Free energy of the Ashkin–Teller model on the stacked triangular lattice

The infinite stacked triangular lattice has a site at each integer (x,y,z). Bonds join sites that differ by (1,0,0), (0,1,0), (0,0,1) or (1,−1,0). Each site has an arrow at 0, 1, 2 or 3 right angles. δᵢⱼ is 1 for parallel arrows, oᵢⱼ is 1 for opposite ones, and both are otherwise 0. The Boltzmann weight has a factor (7/8)^δᵢⱼ · (2/3)^oᵢⱼ for each bond. Z sums these weights on a box of N sites with free boundaries. Bound p = lim (ln Z)/N, which is −βf per site.

Bounds are rounded outwards (lower ones down, upper ones up). Gaps and percentages come from the printed numbers, unless stated otherwise.

The best product state found is uniform. By Gibbs–Bogoliubov, p is at least any state's entropy plus its mean log weight, here ln 4 + ln(7/8) + ln(2/3), so p ≥ 0.8472.

Order the sites by z, then y, then x, and write the weight as a product of one factor W per site, which depends on that site and on a few earlier ones, its shield. Summing over the last site turns its W into a number R(shield), and so on backwards, so each site multiplies Z by between min R and max R. Moving a positive factor from some sites in one W to their translates in another leaves p unchanged, and can make R more even. Site 0 is the origin, and its shield is the first k of 1, 2, … = (−1,0,0), (1,−1,0), (0,−1,0), (0,0,−1), (2,−1,0), (0,1,−1), (−1,1,−1), (1,0,−1). Shield states are listed up to rotations and reflections of all the spins together.

With nothing moved, only the sites that interact with site 0 matter.
W = (7/8)^(δ₀₁ + δ₀₂ + δ₀₃ + δ₀₄) · (2/3)^(o₀₁ + o₀₂ + o₀₃ + o₀₄). The 36 sums run from R(0123) = 4×0.5833 ≈ 2.333 to R(0000) = 0.586 + 2 + 0.198 = 2.784.
Hence, rounding outwards, 2.333 ≤ e^p ≤ 2.784, and 0.847 ≤ p ≤ 1.024.

At k = 4, move factors from 1,3 to 0,2 and 2,3 to 0,1.
W = (7/8)^(δ₀₁ + δ₀₂ + δ₀₃ + δ₀₄) · (2/3)^(o₀₁ + o₀₂ + o₀₃ + o₀₄) · (20/19)^(δ₀₁ + δ₀₂ − δ₁₃ − δ₂₃) · (29/28)^(o₀₁ + o₀₂ − o₁₃ − o₂₃). The 36 sums run from R(0201) = 0.510 + 0.803 + 0.389 + 0.611 = 2.313 to R(0010) = 0.742 + 0.875 + 0.318 + 0.667 = 2.602.
Hence, rounding outwards, 2.313 ≤ e^p ≤ 2.602, and 0.838 ≤ p ≤ 0.957.

Next, arbitrary moved factors are optimized for each side separately, the lower one by a local search. The upper bound is then the Markov entropy decomposition, which replaces the entropy per site by that of a site given its shield. Gaps are relative to Δ = p − 0.8473, the gain over uniformly random states, which is 0.0502 at the midpoint of the best bounds.
k | shield states | p ≥ | p ≤ | gap/Δ | time
4 | 36 | 0.857 | 0.954 | 193% | 0.09 s
5 | 136 | 0.866 | 0.929 | 125% | 0.1 s
6 | 528 | 0.874 | 0.927 | 106% | 0.3 s
7 | 2,080 | 0.877 | 0.922 | 90% | 1 s
8 | 8,256 | 0.889 | 0.906 | 34% | 7 s

Adding (1,0,−1) at k = 8 divides the gap by 2.6, while adding (0,1,−1) at k = 6 removes 16% of it. The Bethe approximation, 0.8995, is not excluded by the bounds. At k = 6, the upper bound is 1.024 with nothing moved, no better with one-site factors, 0.928 with pairs and 0.927 with triples, as with all factors. Leaving one site that doesn't interact with site 0 out of the k = 6 shield raises the unrounded upper bound by these shares of Δ: (2,−1,0) 47%, (0,1,−1) 4.4%.

The local distribution that attains the k = 8 upper bound has, uncertified, ⟨δᵢⱼ⟩ = 0.249 and ⟨oᵢⱼ⟩ = 0.178, against 0.250 and 0.250 in the product state. With the weight (2/3)^(oᵢⱼ) changed to w^(oᵢⱼ), w = 5/9 gives p ≤ 0.790 and w = 4/5 gives p ≤ 1.049. As p is convex in ln w, with slope 4⟨oᵢⱼ⟩, chords to p ≥ 0.889 prove 0.135 ≤ ⟨oᵢⱼ⟩ ≤ 0.220, averaged over bonds.